Ground-state bootstrap of four planar rotors with antiferromagnetic coupling

The angles φⱼ have period 2π, and nⱼ = −i ∂/∂φⱼ has no cut-off. H = n₁² + n₂² + n₃² + n₄² + V, with
  V = −cos φ₁ − cos φ₂ − cos φ₃ − cos φ₄ + 2 cos(φ₁ − φ₄) + 2 cos(φ₂ − φ₄) + 2 cos(φ₂ − φ₃).
Bound the ground energy E₀ on both sides.

Bounds are rounded outwards (lower ones down, upper ones up). Gaps and growth factors come from the printed numbers.

The ground state is invariant under (φ₁, φ₂, φ₃, φ₄) → (−φ₁, −φ₂, −φ₃, −φ₄) and (φ₁, φ₂, φ₃, φ₄) → (φ₃, φ₄, φ₁, φ₂). For an angle θ, write i[H, θ] = 2κm with [θ, m] = i, and V′ = i[m, V]. The stationarity of m sin tθ is the recursion 2κt⟨m cos tθ m⟩ = ⟨V′ sin tθ⟩ − ½κt³⟨cos tθ⟩. For instance, at t = 1:
  θ = φ₁: κ = 1, m = n₁, V′ = sin φ₁ − 2 sin(φ₁ − φ₄)
    ⟨m cos θ m⟩ = 0.25 − 0.25⟨cos φ₁⟩ − 0.5⟨cos φ₄⟩ − 0.25⟨cos 2φ₁⟩ + 0.5⟨cos(2φ₁ − φ₄)⟩
  θ = φ₁ − φ₄: κ = 2, m = 0.5n₁ − 0.5n₄, V′ = 0.5 sin φ₁ − 0.5 sin φ₄ − 2 sin(φ₁ − φ₄) − sin(φ₂ − φ₄)
    ⟨m cos θ m⟩ = (−4 + ⟨cos φ₁⟩ + ⟨cos φ₄⟩ − 4⟨cos(φ₁ − φ₄)⟩ − 2⟨cos(φ₁ − φ₂)⟩ − ⟨cos(2φ₁ − φ₄)⟩ − ⟨cos(φ₁ − 2φ₄)⟩ + 4⟨cos(2φ₁ − 2φ₄)⟩ + 2⟨cos(φ₁ + φ₂ − 2φ₄)⟩)/16
  θ = φ₂: κ = 1, m = n₂, V′ = sin φ₂ − 2 sin(φ₂ − φ₄) − 2 sin(φ₂ − φ₃)
    ⟨m cos θ m⟩ = 0.25 − 0.25⟨cos φ₂⟩ − 0.5⟨cos φ₃⟩ − 0.5⟨cos φ₄⟩ − 0.25⟨cos 2φ₂⟩ + 0.5⟨cos(2φ₂ − φ₄)⟩ + 0.5⟨cos(2φ₂ − φ₃)⟩

For a real periodic F, H is the local energy ε = (H exp F)/exp F plus a positive form in the operators ∂ⱼ − ∂ⱼF. Take
  F = 0.36 cos φ₁ + 0.26 cos φ₂ + 0.36 cos φ₃ + 0.26 cos φ₄ − 0.55 cos(φ₁ − φ₄) − 0.41 cos(φ₂ − φ₄) − 0.55 cos(φ₂ − φ₃)
  ∂₁F = −0.36 sin φ₁ + 0.55 sin(φ₁ − φ₄)
  ∂₂F = −0.26 sin φ₂ + 0.41 sin(φ₂ − φ₄) + 0.55 sin(φ₂ − φ₃)
  ∂₃F = −0.36 sin φ₃ − 0.55 sin(φ₂ − φ₃)
  ∂₄F = −0.26 sin φ₄ − 0.55 sin(φ₁ − φ₄) − 0.41 sin(φ₂ − φ₄)
  ε = −0.9703 − 0.497 cos φ₁ − 0.4354 cos φ₂ − 0.497 cos φ₃ − 0.4354 cos φ₄ + 0.0648 cos 2φ₁ + 0.9 cos(φ₁ − φ₄) − 0.2255 cos(φ₁ − φ₂) + 0.0338 cos 2φ₂ + 1.18 cos(φ₂ − φ₄) + 0.9 cos(φ₂ − φ₃) + 0.0648 cos 2φ₃ − 0.2255 cos(φ₃ − φ₄) + 0.0338 cos 2φ₄ − 0.198 cos(2φ₁ − φ₄) − 0.143 cos(φ₁ − 2φ₄) − 0.1066 cos(2φ₂ − φ₄) − 0.143 cos(2φ₂ − φ₃) − 0.1066 cos(φ₂ − 2φ₄) − 0.198 cos(φ₂ − 2φ₃) + 0.3025 cos(2φ₁ − 2φ₄) + 0.2255 cos(φ₁ + φ₂ − 2φ₄) + 0.1681 cos(2φ₂ − 2φ₄) + 0.2255 cos(2φ₂ − φ₃ − φ₄) + 0.3025 cos(2φ₂ − 2φ₃)
A sum of squares proves ε ≥ −3.8, so E₀ ≥ −3.8.

At level L, an operator O combines products of up to L of V's exponentials, and of up to L − 1 with one nⱼ. Every state has ⟨O†O⟩ ≥ 0, and the ground state is stationary and has ⟨O†[H, O]⟩ ≥ 0 too. The least and greatest ⟨H⟩ that they allow bound E₀, by exactly checked semidefinite duals. The gap is from the lower bound to the best trial energy, relative to the energy gained from V, −E₀ ≈ 2.68.

L | operators | lower, from ⟨O†O⟩ alone | lower | upper | gap | seconds
1 | 19 | −3.39 | −3.17 | none | 0.18 | 0.2
2 | 147 | −2.754 | −2.707 | −1.40 | 0.010 | 81

Trial states give E₀ ≤ −2.15 (a product state) and E₀ ≤ −2.680 (all |nⱼ| ≤ 6). With constraints left out at level 2:

restriction | lower | distance from the best trial energy grows by
no product of two exponentials | −2.80 | ×4.4
no new operator uses φ₁ or φ₃ | −2.744 | ×2.4
no new operator uses φ₂ or φ₄ | −2.727 | ×1.7

The constraints bound other means too. The last two columns are uncertified.

mean of | certified at level 2, with ⟨H⟩ ≤ the trial energy | an optimum of ⟨O†O⟩ ≥ 0 at level 1 | product state
cos(φ₁ − φ₄) | [−0.597, −0.512] | −0.58 | −0.48
cos(φ₂ − φ₄) | [−0.680, −0.611] | −0.66 | −0.62

Second-order perturbation theory gives −5.00, which is provably too low. The harmonic approximation min V + ½Σω, with min V ≈ −6.475 and ω ≈ 0.66, 1.72, 2.76, 3.62, gives −2.095, which is provably too high.